Frustrating spins 1/2 on an elongated triangular pyramid

All 7 sites have spin s = 1/2. H = Σ J Sᵢ·Sⱼ over 12 bonds:
J = 1 on 1–4, 1–7, 2–5, 2–7, 3–6, 3–7
J = x on 1–2, 1–3, 2–3, 4–5, 4–6, 5–6
As x rises from 0, bound the first point x* at which the ground state's total spin changes.

Bounds are rounded outwards (lower ones down, upper ones up), and the intercepts and slopes of the states' lines are rounded up.

Write H = A + xB. For x ≤ 0, Lieb–Mattis applies to the sublattices {1,2,3} and {4,5,6,7}, of spins 3×1/2 = 3/2 and 4×1/2 = 2, so S = 1/2. Let E be the lowest energy with S = 1/2, and F that of the other 3 sectors. Certified diagonalization (<0.1 s) gives, at x = 0:
S | multiplets | energy ≥ | slope ⟨B⟩ ≤
1/2 | 14 | −2.827 | 0.684
3/2 | 14 | −1.814 | 1.379
5/2 | 6 | −0.708 | 1.501
7/2 | 1 | 1.499 | 1.501

Split B into solvable pieces, with S(…) summing spins:
  0.5 S(1,2,3)² ≥ 0.5×(1/2)×(3/2) = 0.375
  0.5 S(4,5,6)² ≥ 0.5×(1/2)×(3/2) = 0.375
Subtract the squares' s(s+1) terms, 3×0.75 = 2.25. So B ≥ 0.375 + 0.375 − 2.25 = −1.5. By Weyl, F ≥ −1.814 − 1.5x while E's state at x = 0 gives E ≤ −2.826 + 0.684x, so x* ≥ 1.012/2.184 ≥ 0.463.

E and F are concave, so they lie above their chords and below their states' lines ⟨A⟩ + x⟨B⟩. The spin holds while one of E's lines is under F's chords, and has changed once one of F's lines is under E's chords.
x = 2: E ≥ −4.561 with line −1.732 − 1.413x, and F ≥ −3.02 (S = 3/2) with line −0.41 − 1.304x.
  [0, 2] is safe: at worst, where two of E's lines meet at 1.094/2.097, −2.469 < −2.129.

So S = 1/2 for every x up to 2, and x* is larger, if it exists. Classical spins start to cant near 0.127. Further diagonalization finds a ground state with S = 1/2 at x = 3, 5 and 10.